Six particles on a line with contact forces, of masses 1, 1, 1, 1, 1 and 1

In the 1D continuum (ħ = 1), six particles with masses 1, 1, 1, 1, 1 and 1 have
H = p₁²/2 + p₂²/2 + p₃²/2 + p₄²/2 + p₅²/2 + p₆²/2 − 6δ(x₁₂) − 6δ(x₁₃) − δ(x₁₄) − δ(x₁₅) − δ(x₁₆) − 6δ(x₂₃) − δ(x₂₄) − δ(x₂₅) − δ(x₂₆) − δ(x₃₄) − δ(x₃₅) − δ(x₃₆) − δ(x₄₅) − δ(x₄₆) − δ(x₅₆).
E is the bottom of the spectrum at zero total momentum, with no exchange symmetry imposed. Here xᵢⱼ = xᵢ − xⱼ.

Final and intermediate bounds are rounded outwards (lower ones down, upper ones up). Percentage gaps come from the printed bounds.

1. Pairs. If the momentum k is conjugate to a separation x, the lowest level of ak² − gδ(x) is −g²/(4a). A sum of such terms is at least the sum of their minima, and repulsions can be dropped. If each particle splits its kinetic energy equally among its pairs, they get a = 0.2, 0.2, 0.2, 0.2, 0.2, 0.2, 0.2, 0.2, 0.2, 0.2, 0.2, 0.2, 0.2, 0.2, 0.2, and E ≥ −(3·36/0.2 + 12/0.2)/4 = −150.

2. Local energy. The kinks of ψ = exp(−(1/2)(6|x₁₂| + 6|x₁₃| + |x₁₄| + |x₁₅| + |x₁₆| + 6|x₂₃| + |x₂₄| + |x₂₅| + |x₂₆| + |x₃₄| + |x₃₅| + |x₃₆| + |x₄₅| + |x₄₆| + |x₅₆|)) cancel every δ. With the particles in a given order, ψ decays along each gap at a rate that sums the coefficients across it. Let Q = Σ (change of rate at a particle)²/(its mass). With rates in units of 1/2, Hψ/ψ = −(1/8)Q. Up to symmetry the orders are
123456: rates 15, 18, 9, 8, 5; Q = 15² + 3² + 9² + 1² + 3² + 5² = 350
124356: rates 15, 18, 19, 8, 5; Q = 15² + 3² + 1² + 11² + 3² + 5² = 390
124536: rates 15, 18, 19, 18, 5; Q = 15² + 3² + 1² + 1² + 13² + 5² = 430
124563: rates 15, 18, 19, 18, 15; Q = 15² + 3² + 1² + 1² + 3² + 15² = 470
142356: rates 15, 18, 19, 8, 5; Q = 15² + 3² + 1² + 11² + 3² + 5² = 390
142536: rates 15, 18, 19, 18, 5; Q = 15² + 3² + 1² + 1² + 13² + 5² = 430
142563: rates 15, 18, 19, 18, 15; Q = 15² + 3² + 1² + 1² + 3² + 15² = 470
145236: rates 15, 18, 19, 18, 5; Q = 15² + 3² + 1² + 1² + 13² + 5² = 430
412356: rates 5, 18, 19, 8, 5; Q = 5² + 13² + 1² + 11² + 3² + 5² = 350
412536: rates 5, 18, 19, 18, 5; Q = 5² + 13² + 1² + 1² + 13² + 5² = 390
By Barta's inequality a worst order, 124563, gives E ≥ −(1/8)·470 = −58.75.

3. The same ψ as a trial state. An order's weight is its relative multiplicity (1 unless marked) over the product of its rates:
Σ weights = 1/97200 + 1/205200 + 1/461700 + 1/1385100 + 1/205200 + 1/461700 + 1/1385100 + 1/461700 + 1/68400 + 1/153900 = 17/346275 ≤ 0.000049094,
Σ weights·Q = 350/97200 + 390/205200 + 430/461700 + 470/1385100 + 390/205200 + 430/461700 + 470/1385100 + 430/461700 + 350/68400 + 390/153900 ≥ 0.018525,
so E ≤ −(1/8)·0.018525/0.000049094 ≤ −47.16.

Result: −58.75 ≤ E ≤ −47.16. Relative to the trial state's total binding, 47.16, the gaps are 218% (equal shares) and 24.6% (local energy). Orders equivalent to 124563 hold 1.5% of ψ², and those equivalent to 412356, with the largest weight, hold 29.8%.

Second case. Six particles with masses 1, 1, 1, 1, 1 and 1 have
H = p₁²/2 + p₂²/2 + p₃²/2 + p₄²/2 + p₅²/2 + p₆²/2 + δ(x₁₂) + δ(x₁₃) − 2δ(x₁₄) − 2δ(x₁₅) − 2δ(x₁₆) + δ(x₂₃) − 2δ(x₂₄) − 2δ(x₂₅) − 2δ(x₂₆) − 2δ(x₃₄) − 2δ(x₃₅) − 2δ(x₃₆) − 4δ(x₄₅) − 4δ(x₄₆) − 4δ(x₅₆).

1. Pairs. If each particle splits its kinetic energy equally among its attractive pairs, they get a = 4/15, 4/15, 4/15, 4/15, 4/15, 4/15, 4/15, 4/15, 4/15, 0.2, 0.2, 0.2, and E ≥ −(9·4/(4/15) + 3·16/0.2)/4 = −93.75.

2. Local energy. The kinks of ψ = exp(−(1/2)(−|x₁₂| − |x₁₃| + 2|x₁₄| + 2|x₁₅| + 2|x₁₆| − |x₂₃| + 2|x₂₄| + 2|x₂₅| + 2|x₂₆| + 2|x₃₄| + 2|x₃₅| + 2|x₃₆| + 4|x₄₅| + 4|x₄₆| + 4|x₅₆|)) cancel every δ. With rates in units of 1/2, Hψ/ψ = −(1/8)Q. Up to symmetry the orders are
123456: rates 4, 10, 18, 20, 14; Q = 4² + 6² + 8² + 2² + 6² + 14² = 352
124356: rates 4, 10, 16, 20, 14; Q = 4² + 6² + 6² + 4² + 6² + 14² = 336
124536: rates 4, 10, 16, 14, 14; Q = 4² + 6² + 6² + 2² + 14² = 288
124563: rates 4, 10, 16, 14, 4; Q = 4² + 6² + 6² + 2² + 10² + 4² = 208
142356: rates 4, 14, 16, 20, 14; Q = 4² + 10² + 2² + 4² + 6² + 14² = 368
142536: rates 4, 14, 16, 14, 14; Q = 4² + 10² + 2² + 2² + 14² = 320
142563: rates 4, 14, 16, 14, 4; Q = 4² + 10² + 2² + 2² + 10² + 4² = 240
145236: rates 4, 14, 16, 14, 14; Q = 4² + 10² + 2² + 2² + 14² = 320
412356: rates 14, 14, 16, 20, 14; Q = 14² + 2² + 4² + 6² + 14² = 448
412536: rates 14, 14, 16, 14, 14; Q = 14² + 2² + 2² + 14² = 400
By Barta's inequality the worst order, 412356, gives E ≥ −(1/8)·448 = −56.

3. The same ψ as a trial state.
Σ weights = 1/201600 + 1/179200 + 1/125440 + 1/35840 + 1/250880 + 1/175616 + 1/50176 + 1/175616 + 1/878080 + 1/614656 ≤ 0.000084485,
Σ weights·Q = 352/201600 + 336/179200 + 288/125440 + 208/35840 + 368/250880 + 320/175616 + 240/50176 + 320/175616 + 448/878080 + 400/614656 ≥ 0.022775,
so E ≤ −(1/8)·0.022775/0.000084485 ≤ −33.69.

Result: −56 ≤ E ≤ −33.69. Relative to the trial state's total binding, 33.69, the gaps are 178% (equal shares) and 66.2% (local energy). Orders equivalent to 412356 hold 1.3% of ψ², and those equivalent to 124563, with the largest weight, hold 33.0%.

Third case. Six particles with masses 1, 1, 1, 1, 1 and 1 have
H = p₁²/2 + p₂²/2 + p₃²/2 + p₄²/2 + p₅²/2 + p₆²/2 − 2δ(x₁₂) − 2δ(x₁₃) − 2δ(x₁₄) − δ(x₁₅) − δ(x₁₆) − 2δ(x₂₃) − 2δ(x₂₄) − δ(x₂₅) − δ(x₂₆) − 2δ(x₃₄) − δ(x₃₅) − δ(x₃₆) − δ(x₄₅) − δ(x₄₆) − 3δ(x₅₆).

1. Pairs. If each particle splits its kinetic energy equally among its pairs, they get a = 0.2, 0.2, 0.2, 0.2, 0.2, 0.2, 0.2, 0.2, 0.2, 0.2, 0.2, 0.2, 0.2, 0.2, 0.2, and E ≥ −(6·4/0.2 + 8/0.2 + 9/0.2)/4 = −51.25.

2. Local energy. The kinks of ψ = exp(−(1/2)(2|x₁₂| + 2|x₁₃| + 2|x₁₄| + |x₁₅| + |x₁₆| + 2|x₂₃| + 2|x₂₄| + |x₂₅| + |x₂₆| + 2|x₃₄| + |x₃₅| + |x₃₆| + |x₄₅| + |x₄₆| + 3|x₅₆|)) cancel every δ. With rates in units of 1/2, Hψ/ψ = −(1/8)Q. Up to symmetry, with relative multiplicities marked ×, the orders are
123456 (×2): rates 8, 12, 12, 8, 7; Q = 8² + 4² + 4² + 1² + 7² = 146
123546 (×2): rates 8, 12, 12, 13, 7; Q = 8² + 4² + 1² + 6² + 7² = 166
123564 (×2): rates 8, 12, 12, 13, 8; Q = 8² + 4² + 1² + 5² + 8² = 170
125346 (×2): rates 8, 12, 15, 13, 7; Q = 8² + 4² + 3² + 2² + 6² + 7² = 178
125364 (×2): rates 8, 12, 15, 13, 8; Q = 8² + 4² + 3² + 2² + 5² + 8² = 182
125634: rates 8, 12, 15, 12, 8; Q = 8² + 4² + 3² + 3² + 4² + 8² = 178
152346 (×2): rates 8, 13, 15, 13, 7; Q = 8² + 5² + 2² + 2² + 6² + 7² = 182
152364: rates 8, 13, 15, 13, 8; Q = 8² + 5² + 2² + 2² + 5² + 8² = 186
512346: rates 7, 13, 15, 13, 7; Q = 7² + 6² + 2² + 2² + 6² + 7² = 178
By Barta's inequality the worst order, 152364, gives E ≥ −(1/8)·186 = −23.25.

3. The same ψ as a trial state.
Σ weights = 2/64512 + 2/104832 + 2/119808 + 2/131040 + 2/149760 + 1/138240 + 2/141960 + 1/162240 + 1/124215 ≤ 0.00013093,
Σ weights·Q = 292/64512 + 332/104832 + 340/119808 + 356/131040 + 364/149760 + 178/138240 + 364/141960 + 186/162240 + 178/124215 ≥ 0.022109,
so E ≤ −(1/8)·0.022109/0.00013093 ≤ −21.10.

Result: −23.25 ≤ E ≤ −21.10. Relative to the trial state's total binding, 21.10, the gaps are 143% (equal shares) and 10.2% (local energy). Orders equivalent to 152364 hold 4.7% of ψ², and those equivalent to 123456, with the largest weight, hold 23.7%.